A correlation in the four-state Potts antiferromagnet on the square-centred square–octagon lattice

The infinite square-centred square–octagon lattice has sites A to E in each cell (x,y). The bonds are A–B, A–C, A–D, A–E(0,−1), B–C, B–D(−1,0), B–E, C–D, C–E, D–E and their translates, where a bare letter means cell 0. Each site has one of the colours a, b, c, d, and δᵢⱼ is 1 for equal colours and 0 otherwise. The Boltzmann weight has a factor (1/10)^δᵢⱼ for each bond. Bound ⟨δᵢⱼ⟩ on sites A and D, averaged over the lattice's symmetries, in any periodic Gibbs state.

Bounds are rounded outwards (lower ones down, upper ones up), and the gaps between them come from the printed numbers.

Averaging over lattice symmetries and permuting the colours keeps a state Gibbs. In a Gibbs state any finite set of free sites has Boltzmann probabilities given its boundary (the Dobrushin–Lanford–Ruelle equations), but the boundary's distribution is unknown. So any quantity's average lies between its least and greatest conditional mean, and terms that average to zero by symmetry may be added to it first. The tables give these conditional means, with one boundary state for each distinct row of means, and in each ⟨X⟩ is the wanted average.

Let site 0 = A be free, with the boundary 1 = B, 2 = C, 3 = D, 4 = E(0,−1). Take X = (δ₀₁ + δ₀₃)/2, Y = δ₀₂ and V = (δ₁₂ + δ₂₃)/2. By symmetry ⟨Y⟩ = ⟨V⟩.
boundary | odds a:b:c:d | X | Y | V | X − (1/5)(Y − V)
aaaa | 1:10000:10000:10000 | 1/30001 | 1/30001 | 1 | 0.200
aaab | 1:100:1000:1000 | 1/2101 | 1/2101 | 1 | 421/2101
aaba | 1:100:1000:1000 | 0.024 | 1/2101 | 1/2 | 0.124
aabb | 1:1:100:100 | 1/202 | 1/202 | 1/2 | 0.104
aabc | 1:10:10:100 | 1/22 | 1/121 | 1/2 | 0.144
abaa | 1:100:1000:1000 | 1/2101 | 0.048 | 0 | −0.009
abab | 1:1:100:100 | 1/202 | 1/202 | 0 | 0.004
abac | 1:10:10:100 | 1/121 | 10/121 | 0 | −0.008
abca | 1:10:10:100 | 1/22 | 10/121 | 0 | 0.029
abcb | 10:1:10:100 | 10/121 | 1/121 | 0 | 0.081
abcd | 1:1:1:1 | 1/4 | 1/4 | 0 | 0.200
X is least at aaaa, so ⟨X⟩ ≥ 1/30001. X − (1/5)(Y − V) is greatest at aaab, so ⟨X⟩ ≤ 421/2101.

Let sites 0 = A and 1 = B be free, with the boundary 2 = C, 3 = D, 4 = E(0,−1), 5 = D(−1,0), 6 = E. Take X = δ₀₁ and Y = (δ₀₃ + δ₁₆)/2. By symmetry ⟨X⟩ = ⟨Y⟩.
boundary | X | Y | X − (1/2)(X − Y) | X + (7/11)(X − Y)
aaaaa | 0.048 | 0.0005 | 0.024 | 0.078
aaaab | 0.047 | 0.024 | 0.036 | 0.062
aaaba | 0.0473 | 0.0036 | 0.025 | 0.075
aaabb | 0.0444 | 0.0025 | 0.023 | 0.071
aaabc | 0.0425 | 0.0375 | 0.040 | 0.046
aabab | 0.076 | 0.042 | 0.059 | 0.098
aabac | 0.0356 | 0.0211 | 0.028 | 0.045
aabba | 0.076 | 0.008 | 0.042 | 0.119
aabbb | 0.076 | 0.008 | 0.042 | 0.119
aabbc | 0.0637 | 0.0382 | 0.051 | 0.080
aabca | 0.0356 | 0.0062 | 0.021 | 0.054
aabcb | 0.0637 | 0.0614 | 0.063 | 0.065
aabcc | 0.0322 | 0.0047 | 0.018 | 0.050
aabcd | 0.0122 | 0.0269 | 0.020 | 0.003
abaab | 0.076 | 0.076 | 0.076 | 0.076
abaac | 0.0356 | 0.0359 | 0.036 | 0.035
ababb | 0.0755 | 0.0434 | 0.059 | 0.096
ababc | 0.0637 | 0.0694 | 0.067 | 0.060
abacb | 0.0637 | 0.0927 | 0.078 | 0.045
abacc | 0.032 | 0.019 | 0.026 | 0.040
abacd | 0.0122 | 0.0326 | 0.022 | −0.001
abbcb | 0.064 | 0.064 | 0.064 | 0.064
abbcc | 0.0292 | 0.0034 | 0.0163 | 0.046
abbcd | 22/2545 | 25/1018 | 0.017 | −0.001
abcbc | 103/763 | 121/763 | 0.147 | 1007/8393
abcbd | 11/746 | 0.054 | 0.034 | −0.010
abccd | 11/746 | 10/373 | 0.021 | 0.007
abcdb | 11/746 | 0.081 | 0.048 | −0.027
X − (1/2)(X − Y) is least at abbcc, so ⟨X⟩ ≥ 0.0163. X + (7/11)(X − Y) is greatest at abcbc, so ⟨X⟩ ≤ 1007/8393.

Let sites 0 = A, 1 = C and 2 = E be free, with the boundary 3 = B, 4 = D, 5 = E(0,−1), 6 = A(0,1). Take X = (δ₀₃ + δ₀₄ + δ₂₃ + δ₂₄)/4, Y = δ₀₂ and V = δ₃₄. By symmetry ⟨Y⟩ = ⟨V⟩.
boundary | X | Y | V | X − (1/31)(Y − V) | X − (2/13)(Y − V)
aaaa | 0.0005 | 0.455 | 1 | 0.018 | 0.084
aaab | 0.0036 | 0.4517 | 1 | 0.021 | 0.088
aabb | 0.0063 | 0.5757 | 1 | 0.020 | 0.072
aabc | 0.0069 | 0.3790 | 1 | 0.027 | 0.102
abaa | 0.03858 | 0.64623 | 0 | 0.0177 | −0.061
abab | 0.0385 | 0.6418 | 0 | 0.018 | −0.060
abac | 0.074 | 0.553 | 0 | 0.056 | −0.011
abcc | 0.0909 | 0.6595 | 0 | 0.070 | −0.011
abcd | 0.1383 | 0.2253 | 0 | 0.131 | 0.1036
X − (1/31)(Y − V) is least at abaa, so ⟨X⟩ ≥ 0.0177. X − (2/13)(Y − V) is greatest at abcd, so ⟨X⟩ ≤ 0.1036.

Using every such identity gives a linear program for the boundary states' probabilities. Each row below adds one set of free sites, which replaces any that it contains. Gaps are relative to |⟨δᵢⱼ⟩ − 1/4|, the distance from random states, which is 0.217 at the last row's midpoint.
region added | unknowns | ⟨δᵢⱼ⟩ ≥ | ⟨δᵢⱼ⟩ ≤ | gap | time
each single site | 18 | 0.004 | 0.168 | 76% | 0.01 s
A, C | 11 | 0.017 | 0.115 | 45% | <0.01 s
A, B | 42 | 0.021 | 0.115 | 43% | 0.02 s
E(0,−1), A | 109 | 0.021 | 0.115 | 43% | 0.04 s
A, B, C | 78 | 0.021 | 0.115 | 43% | 0.02 s
A, C, E | 87 | 0.023 | 0.045 | 10% | 0.03 s
A, B, C, D | 78 | 0.023 | 0.044 | 9.7% | 0.04 s
A, B, C, D, E | 74 | 0.023 | 0.044 | 9.7% | 0.03 s

In row 8, the range is [0.023, 0.044] from one region and its own symmetries alone, the same with identities between single sites and the same with those between pairs. The largest shifts, in total variation, that each neighbour alone can cause in a site's distribution sum to as much as 4×90/121 ≈ 2.98, so Dobrushin's criterion does not apply. With the weight (1/10)^(δᵢⱼ) changed to w^(δᵢⱼ), row 8 gives [0.010, 0.024] at w = 1/20, [0.043, 0.068] at w = 1/6 and [0.069, 0.094] at w = 1/4.